The ground-state spin of Mn₁₂ as a tube of 3 stacked squares

All 12 sites are Mn³⁺ (s = 2). H = Σ J Sᵢ·Sⱼ over 20 bonds (model values, cm⁻¹):
J = 12 on 5–6, 5–8, 6–7, 7–8
J = 10 on 1–5, 2–6, 3–7, 4–8, 5–9, 6–10, 7–11, 8–12
J = −4 on 1–2, 1–4, 2–3, 3–4, 9–10, 9–12, 10–11, 11–12
Without diagonalizing, which total spin from 0 to 24 has the least energy E(S)? M is the total Sᶻ.

Bounds are rounded outwards (lower ones down, upper ones up) unless marked “about”. Differences and the percentage come from the printed bounds.

Lieb–Mattis fails on the loop 1–2–6–5–1, with its 3 antiferromagnetic bonds. A best collinear state turns 2, 4, 5, 7, 10, 12 down and frustrates 1–2, 1–4, 2–3, 3–4, 9–10, 9–12, 10–11, 11–12, for an energy −640 + 2×128 = −384 and |M| = 0.

S(A) sums the spins on the sites A, and a ⊗ b → c gives the sizes of two spins and of their sum. In a coupled state Sᵢ acts as gᵢS(A) (projection theorem), with g = 1 at first. Joining A to B adds the energy K times the product S(A)·S(B), where K = Σ J gᵢgⱼ over the bonds between them:
  Align S(2,4,7) to 6: g = 1/3.
  Align S(3,6,8,9) to 8: g = 1/4.
  Align S(5,10,12) to 6: g = 1/3.
  S(2,4,7) with S₁₁, 6 ⊗ 2 → 4: product (20 − 42 − 6)/2 = −14, K = 10×(1/3) = 10/3, energy −140/3; g scales by (42 − 14)/20 = 7/5 and −2/5.
  S₁ with S(5,10,12), 2 ⊗ 6 → 4: product (20 − 6 − 42)/2 = −14, K = 10×(1/3) = 10/3, energy −140/3; g scales by (6 − 14)/20 = −2/5 and 7/5.
  S(1,5,10,12) with S(2,4,7,11), 4 ⊗ 4 → 8: product (72 − 20 − 20)/2 = 16, K = −4×4×(−2/5)×(7/15) = 224/75, energy 3584/75; g scales by 1/2 and 1/2.
  S(1,2,4,5,7,10,11,12) with S(3,6,8,9), 8 ⊗ 8 → 0: product (0 − 72 − 72)/2 = −72, K = −4×4×(7/30)×(1/4) + 6×10×(7/30)×(1/4) + 4×12×(7/30)×(1/4) = 161/30, energy −386.4.
So min E ≤ −2×140/3 + 3584/75 − 386.4 = −32396/75, with S = 0. A matrix-product state certifies E(11) ≤ −516.01. Any sector with a lower bound above that is out.

Split H − 40M into solvable pieces, whose minima add up to a lower bound. M′ is a piece's own M:
  −4 S₁·S₂ is least at 2 ⊗ 2 → 4: 4×(−4) = −16; likewise S₁·S₄, S₂·S₃, S₃·S₄, S₉·S₁₀, S₉·S₁₂, S₁₀·S₁₁ and S₁₁·S₁₂
  10 S₅·S(1,9) − 40M′ is least at 2 ⊗ 4 → 3: 10×(−7) − 40×3 = −190; likewise S₆·S(2,10), S₇·S(3,11) and S₈·S(4,12)
  12 S(5,7)·S(6,8) is least at 4 ⊗ 4 → 0: 12×(−20) = −240
The pieces' fields total 40 on every site. The sum is −8×16 − 4×190 − 240 = −1128, so at M = S, E(S) ≥ −1128 + 40S. That reaches −516.01 at S ≈ 15.30, and excludes S ≥ 16.

A moment bound minimizes ⟨H⟩ requiring only ⟨O†O⟩ ≥ 0 for spin polynomials O of a given degree (at degree 3, scalars and vectors on connected sites), and that S² acts as S(S+1) in the moments used. Optimality adds two facts about a sector's lowest state: ⟨[H, Sᵢ·Sⱼ×Sₖ]⟩ = 0, and ⟨[O, [H, O]]⟩ ≥ 0 for O = Σ c Sᵢ·Sⱼ. Certified bounds on E(S) (costs are for S = 11), with a dash where one wasn't run:
S | multiplets | degree 1 (10 moments, <0.1 s) ≥ | degree 2 (204, 0.2 s) ≥ | + optimality (204, 0.3 s) ≥ | + degree 3 (1086, 2 s) ≥ | trial ≤
0 | 383,251 | −630.01 | −491.45 | – | – | −431.94
1 | 1,106,886 | −630.62 | −492.34 | – | – | –
2 | 1,709,566 | −631.86 | −493.89 | – | – | –
3 | 2,134,286 | −633.71 | −496.05 | – | – | –
4 | 2,353,626 | −636.18 | −498.76 | – | – | –
5 | 2,371,666 | −639.26 | −501.99 | – | – | –
6 | 2,219,426 | −642.97 | −505.69 | – | – | –
7 | 1,945,581 | −647.29 | −509.88 | – | – | –
8 | 1,605,251 | −652.23 | −514.35 | – | – | –
9 | 1,249,666 | −657.78 | −518.75 | −516.07 | −509.54 | –
10 | 918,786 | −663.96 | −522.64 | −520.40 | −514.66 | −511.90
11 | 637,846 | −670.75 | −524.73 | −522.84 | −517.69 | −516.01
12 | 417,626 | −678.15 | −521.66 | −520.32 | −515.35 | −514.15
13 | 257,346 | −684.50 | −511.05 | – | – | –
14 | 148,786 | −685.42 | −491.34 | – | – | –
15 | 80,366 | −678.73 | −461.48 | – | – | –
The spins not listed are already excluded.

Degree 1 removes none; degree 2 removes S = 0 to 8, 13, 14 and 15; optimality removes none; degree 3 removes S = 9, 10 and 12. E(11) is enclosed to 1.68 cm⁻¹ (0.33% of 516.01). So the ground state has S = 11, and not the collinear 0. The lowest level of another spin lies between −515.35 + 516.01 = 0.66 and −514.15 + 517.69 = 3.54 cm⁻¹ higher. In H − hM, no higher spin crosses before h = 0.66 cm⁻¹, about 0.71 T at g = 2 (0.9337 cm⁻¹ per tesla).

Uncertified mean ⟨Sᶻᵢ⟩ at M = S = 11 in the last relaxation (trial state in brackets): 1.66 (1.66) on {1,2,3,4,9,10,11,12}, −0.57 (−0.57) on {5,6,7,8}.